Classical Heisenberg spins on the lattice of A15 chains, with J₁, J₂ and J₄

The infinite lattice of A15 chains has sites (0,2,−1), (2,−1,0), (2,1,0), (0,2,1), (−1,0,2), (1,0,2), repeated with periods (4,0,0), (0,4,0) and (0,0,4), with metric R² = x² + y² + z². Each site has a classical unit vector S in three dimensions, and H = Σ J Sᵢ·Sⱼ, counting each pair once, with couplings labelled by symmetry class.

class | R² | example | pairs per site
1 | 4 | (2,−1,0) to (2,1,0) | 1
2 | 6 | (2,1,0) to (0,2,1) | 4
4 | 16 | (−2,1,0) to (2,1,0), no site at its midpoint | 2

Bound the ground-state energy per site, E₀, for (J₁, J₂, J₄) = (10, −9, 5), (−4, 1, 1), (1, 1, −1) and (5, 1, −1).

Decimal bounds are rounded outwards (lower ones down, upper ones up). Gaps come from the printed bounds.

The Luttinger–Tisza method relaxes |S| = 1 on every site to ⟨|S|²⟩ = 1 on average. The energy is then a quadratic form in Fourier modes, so E₀ ≥ min λ(k), where λ is the lowest eigenvalue of Λ = ½ Σ J e^(ik·r), summed over the separations r from one sublattice to another. Here k·r = ux + vy + wz, and the sublattices are those of (0,2,1), (1,0,2), (2,1,0), (0,2,−1), (2,−1,0) and (−1,0,2). The nonzero upper entries are
Λ₁₁ = Λ₄₄ = J₄(cos 4u + cos 4v)
Λ₁₂ = (1/2)J₂(e^(i(u+2v+w)) + e^(i(u−2v+w)))
Λ₁₃ = (1/2)J₂(e^(i(2u−v−w)) + e^(i(−2u−v−w)))
Λ₁₄ = J₁ cos 2w
Λ₁₅ = Λ₃₄ = (1/2)J₂(e^(i(2u+v−w)) + e^(i(−2u+v−w)))
Λ₁₆ = Λ₂₄ = (1/2)J₂(e^(i(−u+2v+w)) + e^(i(−u−2v+w)))
Λ₂₂ = Λ₆₆ = J₄(cos 4v + cos 4w)
Λ₂₃ = Λ₅₆ = (1/2)J₂(e^(i(u+v+2w)) + e^(i(u+v−2w)))
Λ₂₅ = Λ₃₆ = (1/2)J₂(e^(i(u−v+2w)) + e^(i(u−v−2w)))
Λ₂₆ = J₁ cos 2u
Λ₃₃ = Λ₅₅ = J₄(cos 4u + cos 4w)
Λ₃₅ = J₁ cos 2v
Λ₄₅ = (1/2)J₂(e^(i(2u+v+w)) + e^(i(−2u+v+w)))
Λ₄₆ = (1/2)J₂(e^(i(−u+2v−w)) + e^(i(−u−2v−w)))

Symmetric points of the zone, with some exact eigenvalues, are:
k₁ = (0°, 0°, 0°): J₁ − 2J₂ + 2J₄ (×2), 2J₄ − J₁ (×3), J₁ + 4J₂ + 2J₄
k₂ = (45°, 0°, 0°): −J₁ (×2), and four more
k₃ = (45°, 45°, 0°): −J₁ − 2J₄, −2J₂, J₁ − 2J₄, 0 (×2), 2J₂
k₄ = (45°, 45°, 45°): −2J₄ (×6)

For (10, −9, 5), in terms of each class's mean C = ⟨Sᵢ·Sⱼ⟩, the energy per site is E = 10C₁ − 36C₂ + 10C₄ ≥ −56. A squared sum of the spins a, b, c, … of a cluster is never negative, and averaging it over the cluster's symmetry images constrains these means. Brackets give the classes of its pairs. Elaborate squares can do better than simple ones, but are listed only where they match the best bound from λ.
On the tetrahedron a (0,2,−1), b (−2,1,0), c (2,1,0), d (0,2,1) [ad in class 1; ab, ac, bd, cd in 2; bc in 4], ⟨|a − b − c + d|²⟩ = 4 + 2C₁ − 8C₂ + 2C₄, so L₁ = 2 + C₁ − 4C₂ + C₄ ≥ 0. So E + 20 = 9L₁ + (1 + C₁) + (1 + C₄) ≥ 0.
In floating point, λ = −16, −10, −20, −10 at the symmetric points. The least found is −20, at k₃.
Coplanar spins at azimuth k·r + φ on the site at r (one φ for each sublattice), with k = (45°, 0°, −45°), φ = (0°, 0°, 180°, 90°, 0°, 90°), all at polar angle 90° (as whenever none is given), have C = (−1/3, 1/3, −1/3) and E = −56/3. Coplanar spins, optimized in the 24-site cell with periods (4,4,4), (4,−4,4), (−4,4,4) (directions not listed), have C = (−1, 0, −1) and E = −20. So E₀ = −20. Relative to the size of the upper bound, the gaps were 180% (bonds) and 0 (squares). The lower bound used only ⟨|S|²⟩ = 1, so it holds for every mode. The uniform mode has eigenvalue −16, so at magnetization M, E ≥ −20 + 4M², and a field h ≥ 8, which adds −hM, saturates the spins.

For (−4, 1, 1), E = −4C₁ + 4C₂ + 2C₄ ≥ −10.
On the tetrahedron a (1,0,−2), b (2,1,0), c (2,3,0), d (1,0,2) [bc in 1; ab, bd in 2; ac, cd in a further class 3, with R² = 14; ad in 4], ⟨|a + 3b − 3c + d|²⟩ = 20 − 18C₁ + 12C₂ + 2C₄ − 12C₃, so 10 − 9C₁ + 6C₂ + C₄ − 6C₃ ≥ 0. On a (1,0,−2), b (−2,1,0), c (2,1,0), d (0,−2,1), e (0,2,1), f (1,0,2) [ac, be, ce, cf, df, ef in 2; ab, ad, ae, bd, bf, cd in 3; af, bc, de in 4], ⟨|a + b + c + d + e + f|²⟩ = 6 + 12C₂ + 6C₄ + 12C₃, so 1 + 2C₂ + C₄ + 2C₃ ≥ 0. Adding these two with weights 1 and 3 cancels C₃ and leaves L₂ = 13 − 9C₁ + 12C₂ + 4C₄ ≥ 0. So E + 6 = (1/3)L₂ + (1 − C₁) + (2/3)(1 + C₄) ≥ 0.
Here λ = −4, −4.6056, −6, −2 at the symmetric points. The least found is −6, at k₃.
Coplanar spins with k = (73.2°, 16.8°, 16.8°), φ = (0°, 30°, 60°, 0°, 60°, −150°) have C = (0.83292, −0.38167, 0.38752) and E ≤ −4.0833. Coplanar spins with k = (45°, 90°, 45°), φ = (0°, 180°, 0°, 0°, 180°, 0°) and polar angles (0°, 180°, 90°, 0°, 90°, 180°) have C = (1, −1/3, 1/3) and E = −14/3. Collinear spins, optimized in the 24-site cell with periods (4,4,4), (4,−4,4), (−4,4,4) (directions not listed), have C = (1, 0, −1) and E = −6. So E₀ = −6. The gaps were 67% (bonds) and 0 (squares).

For (1, 1, −1), E = C₁ + 4C₂ − 2C₄ ≥ −7.
On the tetrahedron a (2,−1,0), b (2,1,0), c (1,0,2), d (3,0,2) [ab, cd in 1; ac, ad, bc, bd in 2], ⟨|a + b + c + d|²⟩ = 4 + 4C₁ + 8C₂, so L₃ = 1 + C₁ + 2C₂ ≥ 0.
On a (0,2,−1), b (−2,1,0), c (2,1,0), d (0,2,1), e (1,0,2) [ad in 1; ab, ac, bd, cd, ce, de in 2; ae, be in 3; bc in 4], ⟨|a − b + 2c + d + e|²⟩ = 8 + 2C₁ + 10C₂ − 4C₄, so L₄ = 4 + C₁ + 5C₂ − 2C₄ ≥ 0. So E + 11/3 = (1/3)L₃ + (2/3)L₄ + (2/3)(1 − C₄) ≥ 0.
Here λ = −3, −3, −2, 2 at the symmetric points. The least found is −3.3489, at k = (16.5°, 0°, 0°). A grid of N steps along each reciprocal period misses at most B(2π/N)²/8, where B sums bounds on Λ's second derivatives in those phases. With B = 39/8, the grids N = 8, 64, 8192 (refined only where needed, in interval arithmetic) have the least λ = −3.3214, −3.3488, −3.34888, and so prove E₀ ≥ −3.70, −3.3547, −3.3489, in 2 s. The eigenvector there would need |S|² = (0.43, 2.14, 0.43, 0.43, 0.43, 2.14) on the sublattices.
Coplanar spins with k = (9.1°, 0°, 0°), φ = (0°, 90°, 180°, 0°, 180°, −90°) have C = (0.35001, −0.42210, 0.93496) and E ≤ −3.2083. So −3.3489 ≤ E₀ ≤ −3.2083. The gaps were 118% (bonds), 14% (squares) and 4.4% (Luttinger–Tisza).

For (5, 1, −1), E = 5C₁ + 4C₂ − 2C₄ ≥ −11. Better, E + 7 = 2L₃ + 3(1 + C₁) + 2(1 − C₄) ≥ 0.
Here λ = −7, −5, −3, 2 at the symmetric points. The least found is −7, at k₁.
Collinear spins with k = (0°, 0°, 0°), φ = (0°, 0°, 0°, 180°, 180°, 180°) have C = (−1, 0, 1) and E = −7. So E₀ = −7. The gaps were 57% (bonds) and 0 (squares).